Lowest level of a decomino with free and attractive walls

· A · · · ·
· B C D E F
G H I J · ·

In the union of these 10 unit squares, a particle has the energy ∫|∇ψ|² + ∮αψ², so that ∂ψ/∂n + αψ = 0 on the boundary. Here α = −1 along the bottom of GHIJ, the left of AB and the right of A; and α = 0 (free, or Neumann) on every other wall. Bound the lowest eigenvalue λ, in the continuum. Also bound s = ∫ψ² over the walls with α = −1, for the normalized ground state.

Bounds are rounded outwards (lower ones down, upper ones up). Gaps and the bounds on s come from the printed numbers.

A constant ψ gives λ ≤ (−1×7)/10 = −7/10. Along a straight run of squares, the energy per unit probability is at least the lowest level of an interval with the same length and end coefficients.

direction | runs | length | α at the ends | level ≥
along x | A | 1 | −1, −1 | −2.383
along x | BCDEF | 5 | −1, 0 | −1.001
along x | GHIJ | 4 | 0, 0 | 0
along y | ABH | 3 | −1, 0 | −1.010
along y | CI, DJ | 2 | −1, 0 | −1.067
along y | E, F | 1 | 0, 0 | 0
along y | G | 1 | −1, 0 | −1.440

No square's two runs are cheaper than A's, so slicing gives λ ≥ −3.393.

From above, try a piecewise bilinear ψ with these corner values:

 · 17 17  ·  ·  ·  ·
 · 15  8  2  1  0  0
 6  8  5  3  2  0  0
12 11  9  7  6  ·  ·

Summed over A to J, ∫|∇ψ|² = (304 + 316 + 118 + 12 + 16 + 0 + 132 + 112 + 120 + 102)/6 = 616/3 and ∫ψ² = (7450 + 3070 + 784 + 150 + 28 + 0 + 3144 + 2506 + 1356 + 780)/36 = 4817/9. The integral of ψ² is 895 where α = −1. So λ ≤ −6207/4817 ≤ −1.288.

Hersch's method gives each shared edge its own number p, and adds p∫ψ² over that edge to the energy on one side and −p∫ψ² on the other, which changes nothing in total. Each square then separates into intervals with these Robin coefficients at their ends (α at walls), and λ is at least the lowest square's level. The table gives each interval's two coefficients and its ground state, with rounded constants and coordinates measured within the square, and adds up the exact levels, each rounded down.

square | x ends: ground state | y ends: ground state | level ≥
A | (−1, −1): cosh(1.54x − 0.77) | (0.9, 0): cos(0.827(1−y)) | −2.383 + 0.684 = −1.699
B | (−1, 1.3): sinh(0.956(1−x) + 0.94) | (0.9, −0.9): exp(0.9y) | −0.914 − 0.810 = −1.724
C | (−1.3, 0.9): cosh(1.34(1−x) + 0.82) | (0.1, 0): cos(0.311(1−y)) | −1.784 + 0.096 = −1.688
D | (−0.9, 1.2): sinh(0.844(1−x) + 0.87) | (−0.7, 0): cosh(0.948(1−y)) | −0.712 − 0.898 = −1.610
E | (−1.2, 1.1): cosh(1.21(1−x) + 1.5) | (0, 0): 1 | −1.465
F | (−1.1, 0): cosh(1.28(1−x)) | (0, 0): 1 | −1.647
G | (0, −0.2): cosh(0.463x) | (−1, 0): cosh(1.20(1−y)) | −0.215 − 1.440 = −1.655
H | (0.2, 0.4): cos(0.750x − 0.26) | (−1, −0.9): cosh(1.50(1−y) − 0.69) | 0.562 − 2.248 = −1.686
I | (−0.4, 0.5): sinh(0.311(1−x) + 0.73) | (−1, −0.1): cosh(1.23(1−y) − 0.082) | −0.097 − 1.503 = −1.600
J | (−0.5, 0): cosh(0.772(1−x)) | (−1, 0.7): cosh(1.05(1−y) + 0.80) | −0.596 − 1.103 = −1.699

Hence λ ≥ −1.724, set by B. Subdividing tightens this. Each row below uses the optimal p on its grid for the lower bound, and Rayleigh–Ritz with piecewise biquadratic functions for the upper one. Graded parts grow as 1:3:5:… from both ends.

parts per side | numbers p | functions | lower | upper | gap/(−upper) | time
1 | 11 | 59 | −1.697 | −1.587 | 6.9% | 6 ms
2 equal | 62 | 197 | −1.645 | −1.601 | 2.7% | 20 ms
4 graded | 284 | 713 | −1.620 | −1.607 | 0.81% | 30 ms
8 graded | 1208 | 2705 | −1.6121 | −1.6089 | 0.20% | 0.1 s
16 graded | 4976 | 10529 | −1.60999 | −1.60918 | 0.050% | 0.5 s

If α = −1 is changed to β, the old ground state shows that the new level is at most −1.60918 + (β + 1)s.

β | lower | upper | hence
−1.5 | −3.0076 | −3.0052 | s ≤ 2.80
−1.1 | −1.8615 | −1.8598 | s ≤ 2.53
−0.9 | −1.3747 | −1.3734 | s ≥ 2.34
−0.5 | −0.59130 | −0.59091 | s ≥ 2.03

The best biquadratic trial state has s = 2.43, with 54.7% along the left of AB, 33.6% along the right of A and 11.7% along the bottom of GHIJ.